Boundary terms in a cluster bound for the extended Hubbard model on the Tasaki square lattice at n = 1

Spin-½ electrons move on an infinite two-dimensional lattice with sites A, B and C in each cell. Each cell's bonds, with the far end's cell offset in brackets, are of two types:
  α (base): A–A(1,0), A–A(0,1)
  β (teeth): A–B, A–C, B–A(1,0), C–A(0,1)
Coordination numbers are 8 for A, and 2 for B and C.

  H = Σ_bonds [−t T_ij + V q_i q_j] + Σ_sites (U/2) q_i²,

with T_ij = Σ_σ (c†_iσ c_jσ + h.c.) and q_i = n_i − 1. Here t = 1, V = −0.5 and U = 2. There is n = 1 electron per site, and e is the ground-state energy per site.

Take the cluster A00 B00 A01 B01 A10 A11, with sites numbered 1 to 6 in that order. Sites are named by position, so B10 is site B of cell (1,0). Which equalities between the means of equivalent operators raise its lower bound on e most, starting from equal weights?

Bounds are rounded outwards (lower ones down, upper ones up), and a tiny safety margin can shift even round values. Gaps and percentages come from the printed numbers.

Averaging a ground state over the lattice's symmetries keeps its energy and gives equivalent terms equal means. The equivalent sites are B ~ C. So if a cluster operator h has the same total coefficient, for each type of term, as one cell of H − μ Σ q_i, then 3e = ⟨h⟩, which is at least the lowest level λ of h over all sectors of particle number and Sᶻ. Each bound has its own best μ, and a cluster's means refer to a mixture of the lowest states of h with the right density. The cluster has the bonds α 13 15 36 56, β 12 25 34 46. Equal weights give
  h = −0.5(T_13 + T_15 + T_36 + T_56) − (T_12 + T_25 + T_34 + T_46) + 0.25(q_1² + q_3² + q_5² + q_6²) + (q_2² + q_4²) − 0.25(q_1 q_3 + q_1 q_5 + q_3 q_6 + q_5 q_6) − 0.5(q_1 q_2 + q_2 q_5 + q_3 q_4 + q_4 q_6) − μ[0.25(q_1 + q_3 + q_5 + q_6) + (q_2 + q_4)],
and e ≥ −1.6499 at μ ≈ 0.65. The largest sector has 400 states. Some of the means that should agree are (uncertified)
  T_13 1.161, T_15 0.005;
  q_1 q_3 −0.125, q_1 q_5 −0.033.

Upper bounds come from trial states. Uncorrelated sites, filled at random so as to minimize just the on-site terms, have energy 0. A Hartree–Fock state (local spins up to 0.29, a net spin of 0.17 per site) gives e ≤ −0.9810. Separate strips holding 5/6 of the bonds, in matrix-product states of bond dimension 50, give e ≤ −0.9144. A gap is the distance from a lower bound to −0.9810, relative to the energy 0.9810 gained over the uncorrelated sites.

If operators F and G are equivalent in the lattice, a multiple of F − G may be added to h, and the best one forces ⟨F⟩ = ⟨G⟩. Below, operators are averaged over the permutations generated by (1 3)(2 4)(5 6) and (1 5)(3 6). We write S_i for the spin at i, Y_ij = Σ_σ (c†_iσ c_jσ + h.c.)(n_i,−σ − n_j,−σ)², S_ij = ½ c†_i σ c_j + h.c. (σ being the Pauli matrices) and R_kij = c†_k↑ c†_k↓ (c_i↓ c_j↑ + c_j↓ c_i↑) + h.c. For the five types of operator whose means disagree most, among simple ones on up to three orbitals, imposing just the most violated relation gives
  T_13 − T_15, with mean 1.156: e ≥ −1.5526;
  Y_13 − Y_15, with mean 0.780: e ≥ −1.5507;
  q_1² T_56 − q_1² T_36, with mean 0.465: e ≥ −1.5695;
  q_1 T_36 − q_1 T_56, with mean 0.209: e ≥ −1.6104;
  R_156 − R_136, with mean 0.204: e ≥ −1.6056.
Each step below makes such trials and keeps the best, reoptimizing all coefficients. An arrow is a translation, and ~ another symmetry.
step | F | G | their sites | ⟨F⟩, ⟨G⟩ before | both after | lower bound | its rise as a share of the starting gap
1 | Y_13 | Y_15 | A00 A01 ~ A00 A10 | 0.783, 0.003 | 0.257 | −1.5507 | 15%
2 | q_1² T_56 | q_1² T_36 | A00 A10 A11 ~ A00 A01 A11 | 0.288, 0.141 | 0.271 | −1.5383 | 1.9%
3 | S_1·S_5 | S_1·S_3 | A00 A10 ~ A00 A01 | −0.022, −0.041 | −0.033 | −1.5367 | 0.2%
4 | T_13 | T_15 | A00 A01 ~ A00 A10 | 0.654, 0.629 | 0.651 | −1.5362 | 0.1%
5 | S_1·S_56 | S_1·S_36 | A00 A10 A11 ~ A00 A01 A11 | 0.048, 0.021 | 0.032 | −1.5354 | 0.1%
6 | q_1 T_56 | q_1 T_36 | A00 A10 A11 ~ A00 A01 A11 | −0.067, −0.105 | −0.090 | −1.5335 | 0.3%
7 | R_136 | R_156 | A00 A01 A11 ~ A00 A10 A11 | −0.027, −0.036 | −0.032 | −1.5334 | 0.01%
8 | q_1 q_3 | q_1 q_5 | A00 A01 ~ A00 A10 | 0.021, 0.012 | 0.015 | −1.5332 | 0.03%

Steps 1, 2, 3, 5, 6 and 7 bring in operators that h did not contain. Rounded to three decimals, the final certificate, at μ = 1.439, adds to h
  0.204(Y_13 − Y_15) − 0.055(q_1² T_56 − q_1² T_36) + 0.014(S_1·S_5 − S_1·S_3) + 0.427(T_13 − T_15) + 0.359(S_1·S_56 − S_1·S_36) + 0.301(q_1 T_56 − q_1 T_36) + 0.105(R_136 − R_156) + 0.114(q_1 q_3 − q_1 q_5).
With 0, 1, 2, … electrons the lowest levels are about 4.32, 1.82, −0.59, −2.66, −4.600, −4.599, −4.599, −4.598, −4.599, −4.47, −4.37, −4.21, −4.32. The proved minimum gives e ≥ −4.5996/3 = −1.5332.

Optimizing the weights of H's terms imposes 2 relations and gives −1.5525. Whole families, with P_ij = c†_i↑ c†_i↓ c_j↓ c_j↑ + h.c. and X_ij = Σ_σ (c†_iσ c_jσ + h.c.)(n_i,−σ − ½), add to that:
family | more relations | lower bound | share of that gap closed
+ Y_ij | 1 | −1.5383 | 2.5%
+ q_i q_j² | 1 | −1.5402 | 2.2%
+ X_ij | 1 | −1.5408 | 2.0%
+ q_k T_ij | 1 | −1.5409 | 2.0%
+ q_i² q_j² | 1 | −1.5411 | 2.0%
+ S_i·S_j | 1 | −1.5427 | 1.7%
+ q_k S_i·S_j | 1 | −1.5443 | 1.4%
+ q_k² T_ij | 1 | −1.5456 | 1.2%
+ S_k·S_ij | 1 | −1.5460 | 1.1%
+ R_kij | 1 | −1.5464 | 1.1%
+ P_ij | 1 | −1.5479 | 0.8%
+ q_k² S_i·S_j | 1 | −1.5501 | 0.4%
+ the families on up to two orbitals together | 6 | −1.5358 | 2.9%
+ the families on up to three orbitals together | 12 | −1.5325 | 3.5%
The first eight families' largest mismatches at the optimized weights are Y_13 0.445 against Y_15 0.259; q_1 q_5² −0.075 against q_1 q_3² −0.146; X_13 0.020 against X_15 −0.159; q_1 T_56 0.038 against q_1 T_36 −0.186; q_1² q_3² 0.289 against q_1² q_5² 0.230; S_1·S_5 −0.038 against S_1·S_3 −0.095; q_1 S_3·S_6 0.019 against q_1 S_5·S_6 −0.016; q_1² T_36 0.379 against q_1² T_56 0.313.
The last row took 0.2 s from a warm start, and the eight chosen relations reach 99.4% of its gain over their starting point.

The gap 0.5515 of the best bound splits among the terms of H by the difference of their uncertified means:
term | coefficient per site | mean in the bound | in the best trial state | part of the gap
q_i² on A | 1/3 | 0.458 | 0.491 | 0.011
q_i² on B and C | 2/3 | 0.385 | 0.336 | −0.033
T_ij on α bonds | −2/3 | 0.636 | 0.444 | 0.128
q_i q_j on α bonds | −1/3 | 0.013 | −0.021 | 0.011
T_ij on β bonds | −4/3 | 1.213 | 0.856 | 0.476
q_i q_j on β bonds | −2/3 | −0.155 | −0.093 | −0.041

Result: −1.5325 ≤ e ≤ −0.9810, a gap of 56%. The lower bound comes from adding the families on up to three orbitals together, by a separate certificate that is not shown.